The magnetization curve of the spin-(½, 1) XXZ sawtooth chain with single-ion anisotropy

Each cell n ∈ ℤ has spins aₙ and bₙ of lengths ½ and 1 (ħ = 1), and

H = H₀ − h Sᶻ_total, with H₀ = Σₙ [aˣₙbˣₙ + aʸₙbʸₙ + bˣₙaˣₙ₊₁ + bʸₙaʸₙ₊₁ + 3 (aᶻₙbᶻₙ + bᶻₙaᶻₙ₊₁ + aᶻₙaᶻₙ₊₁) + aˣₙaˣₙ₊₁ + aʸₙaʸₙ₊₁ + 0.25 (bᶻₙ)²].

Bound M, the ground state's Sᶻ per cell, for h ≥ 0.

Bounds on energies, M and h are rounded outwards (lower ones down, upper ones up). Widths come from the printed bounds.

Let e(h) be the ground-state energy per cell. At h = 8, the translates of

K = aˣ₁bˣ₁ + aʸ₁bʸ₁ + bˣ₁aˣ₂ + bʸ₁aʸ₂ + 3 aᶻ₁bᶻ₁ + 3 bᶻ₁aᶻ₂ + aˣ₁aˣ₂ + aʸ₁aʸ₂ + 3 aᶻ₁aᶻ₂ + 0.25 (bᶻ₁)² − 4 aᶻ₁ − 4 aᶻ₂ − 8 bᶻ₁

add up to H. The sectors of K begin at 16 for total Sᶻ = −2 (1 state), 4.467 for −1 (3), −6.172 for 0 (4), −9 for 1 (3) and −8 for 2 (1). So e(8) ≥ −9.

Below, L ≤ e comes in the same way from clusters of up to seven spins, with the best added operator that cancels between translates. These are separate certificates, which are not printed, and L(8) = −8.686 improves on the bound from K. A matrix-product state with ⟨H₀⟩ ≤ ε and magnetization m (both rounded safely) gives e ≤ U = ε − hm, rounded up. Reversing all spins shows that M ≥ 0 for h > 0. A ground state at h is a trial state at h′, so (h′ − h)M ≤ U(h) − L(h′), and the best h′ on each side gives the last column. A cluster certificate proves M = 1.5 for h > 10.001.

h | ε | m | U | L | proved M
0 | −2.29244 | 0.5 | −2.29244 | −2.2925 | within ±0.51
1 | −2.29244 | 0.5 | −2.79244 | −2.79251 | 0.49994 to 0.50007
2 | −2.29244 | 0.5 | −3.29244 | −3.29251 | 0.499 to 0.564
3 | −1.6427 | 0.7297 | −3.8318 | −3.856 | 0.53 to 0.87
4 | −1.0149 | 0.9139 | −4.6705 | −4.7 | 0.81 to 1.01
5 | −0.6397 | 1 | −5.6397 | −5.681 | 0.939 to 1.016
6 | −0.6397 | 1 | −6.6397 | −6.681 | 0.969 to 1.024
7 | −0.6397 | 1 | −7.6397 | −7.683 | 0.979 to 1.047
8 | −0.2762 | 1.0465 | −8.6482 | −8.686 | 0.98 to 1.14
9 | 0.6473 | 1.1548 | −9.7459 | −9.779 | 1.05 to 1.26
10 | 4.00001 | 1.5 | −10.99999 | −11.00001 | 1.22 to 1.5
11 | 4 | 1.5 | −12.5 | −12.5 | 1.5

The trial energy −2.29244 − 0.5h exceeds L(0) by at most 0.00006 and L(2) by at most 0.00007, so 0.5 − 0.00006/h ≤ M ≤ 0.5 + 0.00007/(2 − h) in between. For 0.5 ≤ h ≤ 1.5, this keeps M within 0.49988 to 0.50014, where 1/2 is 1/3 of saturation. The trial state at h = 0 has, averaged over n, ⟨aᶻₙ⟩ = −0.415, ⟨bᶻₙ⟩ = 0.915, ⟨aˣₙbˣₙ + aʸₙbʸₙ⟩ = −0.273, ⟨bˣₙaˣₙ₊₁ + bʸₙaʸₙ₊₁⟩ = −0.273, ⟨aᶻₙbᶻₙ⟩ = −0.422, ⟨bᶻₙaᶻₙ₊₁⟩ = −0.422, ⟨aˣₙaˣₙ₊₁ + aʸₙaʸₙ₊₁⟩ = 0.030, ⟨aᶻₙaᶻₙ₊₁⟩ = 0.175 and ⟨(bᶻₙ)²⟩ = 0.926.

The trial energy −0.6397 − h exceeds L(4) by at most 0.0603 and L(8) by at most 0.0463, so 1 − 0.0603/(h − 4) ≤ M ≤ 1 + 0.0463/(8 − h) in between. For 5.5 ≤ h ≤ 6.5, this keeps M within 0.959 to 1.031, where 1 is 2/3 of saturation. The trial state at h = 5 has, averaged over n, ⟨aᶻₙ⟩ = 0.010, ⟨bᶻₙ⟩ = 0.990, ⟨aˣₙbˣₙ + aʸₙbʸₙ⟩ = −0.060, ⟨bˣₙaˣₙ₊₁ + bʸₙaʸₙ₊₁⟩ = −0.060, ⟨aᶻₙbᶻₙ⟩ = 0.005, ⟨bᶻₙaᶻₙ₊₁⟩ = 0.005, ⟨aˣₙaˣₙ₊₁ + aʸₙaʸₙ₊₁⟩ = −0.130, ⟨aᶻₙaᶻₙ₊₁⟩ = −0.223 and ⟨(bᶻₙ)²⟩ = 0.990.

At h = 6, the rows 4 and 8 give (−4.7 + 6.6397)/2 ≤ M ≤ (−6.6397 + 8.686)/2. That interval depends on the cluster (a run of sites in the order a₁, b₁, a₂, …) as follows.

best of up to three clusters of each length, by the sum of both L | L(4) | L(8) | M(6) | width, as a part of saturation | time
a₁b₁a₂ | −5.00001 | −9 | 0.81 to 1.19 | 25% | 0.05 s
a₁…b₂ | −5.00001 | −9.00001 | 0.81 to 1.19 | 25% | 0.1 s
a₁…a₃ | −4.752 | −8.727 | 0.943 to 1.044 | 6.7% | 0.1 s
a₁…b₃ | −4.739 | −8.724 | 0.950 to 1.043 | 6.2% | 0.4 s
first table (up to 7 spins) | −4.7 | −8.686 | 0.969 to 1.024 | 3.7% | 1 s

The rounded table can't prove an exactly flat plateau, but it limits how wide one can be. A state of magnetization M has ⟨H₀⟩ ≥ L + hM for every row of the first table. To be a ground state it must lie at or below every trial energy, which is possible only between the fields listed here for chosen values of M.

M | ⟨H₀⟩ ≥ | lowest h | highest h
0 | −2.2925 | 0 | (−2.29244 + 2.2925)/0.5 ≤ 0.01
1/2 | −2.2925 | 0 | (−1.6427 + 2.2925)/(0.7297 − 0.5) ≤ 2.83
1 | −0.681 | (−0.681 + 1.0149)/(1 − 0.9139) ≥ 3.87 | (0.6473 + 0.681)/(1.1548 − 1) ≤ 8.59